Temple's bound for an excited level of He₂H₂⁵⁺ as a square

Nuclei 1–4, of charges 1, 1, 2, 2, are fixed in order around a square of side 2.5 about the origin of the xy plane, with 1 on the x axis. An electron in ℝ³, at distances r₁, …, r₄ from them, has H = −½Δ − 1/r₁ − 1/r₂ − 2/r₃ − 2/r₄ in atomic units. We enclose the lowest level E that transforms like z under C₂v, about the centroid, from a trial function's mean ⟨H⟩ and variance σ².

Bounds are rounded outwards (lower ones down, upper ones up), and gaps come from the printed numbers. Each basis's ⟨H⟩ and Eckart's numerator are rounded up, and ρ and Eckart's denominator down.

The point group C₂v makes the sites within {1,2} and {3,4} equivalent. The distances, which the sums use unrounded, are
site | to 1 | to 2 | to 3 | to 4 | others' charge/distance, summed
1 | 0 | 2.5 | 3.54 | 2.5 | 1.77
3 | 3.54 | 2.5 | 0 | 2.5 | 1.48

All trial functions below have E's symmetry. If ρ is at most the next level of that symmetry, then ⟨(H−E)(H−ρ)⟩ ≥ 0, so E ≥ ⟨H⟩ − σ²/(ρ − ⟨H⟩) once ⟨H⟩ < ρ. Birman–Schwinger with N Sturmian shells on each of the 4 sites and a bounded tail certifies these floors under the first three such levels:
N | lowest | second | third | time
2 | −2.77 | −2.37 | −2.01 | 20 ms
4 | −2.01 | −1.52 | −1.23 | 30 ms
6 | −1.97 | −1.46 | −1.15 | 40 ms
8 | −1.97 | −1.45 | −1.14 | 80 ms
12 | −1.96 | −1.45 | −1.14 | 0.7 s
16 | −1.960 | −1.448 | −1.138 | 5.6 s
So take ρ = −1.45.

Now give each site Gaussians with exponents 0.015×2.5ʲ, j = 0–16 for p, 0–7 for d and 2–5 for f, and keep their combinations of that symmetry; the interval integrals take 6.1 s. Temple uses the Ritz vector, and Lehmann's bound is Temple's maximized over the basis, which grows in j or in angular momentum, whichever gives the smaller σ². The split is the percentage of σ² within 0.1 of a site, from 0.1 to 1, and beyond 1 (uncertified).
basis | size | ⟨H⟩ | σ² ≤ | split | Temple | Lehmann | its gap/(−E)
p, j≤4 | 10 | −1.889 | 0.124 | 1/43/56 | −2.18 | −2.14 | 13%
pd, j≤4 | 30 | −1.9476 | 0.0629 | 1/70/29 | −2.075 | −2.041 | 4.8%
pd, j≤6 | 42 | −1.9546 | 0.0180 | 6/34/60 | −1.991 | −1.987 | 1.7%
pdf, j≤6 | 66 | −1.9587 | 0.00789 | 14/71/15 | −1.975 | −1.971 | 0.63%
pdf, j≤8 | 74 | −1.95887 | 0.00177 | 21/17/62 | −1.9624 | −1.9620 | 0.16%
pdf, j≤11 | 80 | −1.95887 | 0.00134 | 2/16/82 | −1.9616 | −1.9608 | 0.099%
pdf, j≤16 | 90 | −1.95887 | 0.00135 | 3/16/81 | −1.9616 | −1.9608 | 0.099%
In the last row Temple's bound is 0.00135/0.509 ≈ 0.0027 under ⟨H⟩, and doesn't beat the Sturmian floor −1.960.

Raising the top exponent from 3.7 to 23 divides σ² by 4.5 and lifts Temple's bound by 0.013, while the unrounded ⟨H⟩ moves by 0.0001.

Leaving out some of the 90 functions moves the two unrounded bounds as follows:
left out | ⟨H⟩ rises by | Lehmann falls by
j>8 | 1.0×10⁻⁶ | 0.0012
exponents up to 0.0375 | 1.4×10⁻⁵ | 5.8×10⁻⁵
d | 0.042 | 0.060
f | 0.0041 | 0.011
those on {1,2} | 0.0042 | 0.0027
those on {3,4} | 0.13 | 0.088

The second level's floor from N = 2, −2.37, is under E itself and can't serve as ρ. With ρ = −1.52 from N = 4, Temple's last gap would be 0.0031 in place of 0.0027. Lehmann's method with two levels under ρ = −1.14 gives E ≥ −1.9596. Its floor for the second level of this symmetry is no better than the Sturmian one, which, with the second Ritz value, puts that level in [−1.44800, −1.44736], which is [0.5108, 0.5123] above E. By Eckart's inequality, at most (⟨H⟩ − E)/(ρ − E) ≤ 0.00073/0.509 ≤ 0.0015 of the last Ritz vector's squared norm lies outside the true state. Altogether −1.9596 ≤ E ≤ −1.95887.